Ground-state phase diagram of the Ising model on the square lattice

The infinite square lattice consists of the integer points (x, y), with metric R² = x² + y². Each site has a spin σ = ±1, and H = Σ J σᵢσⱼ + Σ Y σᵢσⱼσₖσₗ, counting each pair once, with couplings labelled by symmetry class. Y acts on every image of the square (0,0), (1,0), (0,1), (1,1) (1 per site).

class | R² | example | pairs per site
1 | 1 | (0,0) to (1,0) | 2
3 | 4 | (0,0) to (2,0) | 2

Bound the ground-state energy per site, E₀, for all real J₁, J₃ and Y.

With spatial averages C = ⟨σᵢσⱼ⟩ and U = ⟨σᵢσⱼσₖσₗ⟩, the energy per site is E = 2J₁C₁ + 2J₃C₃ + YU. An inequality that holds in every state of a small cluster can be averaged over all the cluster's symmetry images. That makes it a linear constraint on these moments in any configuration, periodic or not. Below, a, b, c, … are the values on a cluster's sites, in order, and brackets give the classes of their pairs.

On the straight row a (0,0), b (1,0), c (2,0) [ab, bc in class 1; ac in 3], ⟨(a−b+c)²⟩ = 3 − 4C₁ + 2C₃ ≥ 1, as the sum is odd, so L₁ = 1 − 2C₁ + C₃ ≥ 0.
On the sites of L₁, (a+b+c)² ≥ 1 gives L₂ = 1 + 2C₁ + C₃ ≥ 0.
On the square a (0,0), b (1,0), c (0,1), d (1,1), add these lines, whose means follow the arrows:
  −(ab + ac + bd + cd) → −4C₁
  2abcd → 2U
Over 2⁴ states the least sum is −2, so L₃ = 1 − 2C₁ + U ≥ 0.
On the sites of L₃, add:
  ab + ac + bd + cd → 4C₁
  2abcd → 2U
Over 2⁴ states the least sum is −2, so L₄ = 1 + 2C₁ + U ≥ 0.

These, with the obvious 1 − C₃ ≥ 0 and 1 − U ≥ 0, enclose a polytope with 5 vertices. As E is linear, its least value at a vertex bounds E₀ from below.

vertex | k with Lₖ = 0 | C₁ | C₃ | U | E
I | 1, 3 | 1 | 1 | 1 | 2J₁ + 2J₃ + Y
II | 2, 4 | −1 | 1 | 1 | 2J₃ + Y − 2J₁
III | 3, 4 | 0 | 1 | −1 | 2J₃ − Y
IV | 1, 2, 3, 4 | 0 | −1 | −1 | −2J₃ − Y
V | 1, 2 | 0 | −1 | 1 | Y − 2J₃

Periodic structures realize these:
I: σ = +1 everywhere.
II: σ = −1 only where x + y ≡ 0 mod 2 (2-site √2×√2 cell).
III: σ = −1 only at (0,0), with periods (2,0), (0,2) (4-site 2×2 cell).
IV: σ = −1 only where x − y ≡ 0, 1 mod 4 (4-site cell).
V: σ = −1 only at (0,0), (1,1), (1,2), (0,3), with periods (2,2), (2,−2) (8-site 2√2×2√2 cell).

As all 5 are realized, the bound is always exact. A realized vertex is a ground state wherever no adjacent vertex (in brackets) is lower:
I: J₁ ≤ 0 (II), J₁ + Y ≤ 0 (III), J₁ + 2J₃ + Y ≤ 0 (IV), J₁ + 2J₃ ≤ 0 (V).
II: J₁ ≥ 0 (I), J₁ ≥ Y (III), J₁ ≥ 2J₃ + Y (IV), J₁ ≥ 2J₃ (V).
III: J₁ + Y ≥ 0 (I), Y ≥ J₁ (II), J₃ ≤ 0 (IV).
IV: J₁ + 2J₃ + Y ≥ 0 (I), 2J₃ + Y ≥ J₁ (II), J₃ ≥ 0 (III), Y ≥ 0 (V).
V: J₁ + 2J₃ ≥ 0 (I), 2J₃ ≥ J₁ (II), Y ≤ 0 (IV).

The last table starts from the box in which each moment has its own range, and admits the Lₖ by cluster size. It counts the region's vertices and those that a structure realizes. The searches whose results were kept took 0.3 s.

inequalities | vertices | realized | relative volume
none | 8 | 2 | 3.00
up to 3 sites | 6 | 4 | 1.50
up to 4 sites | 5 | 5 | 1.00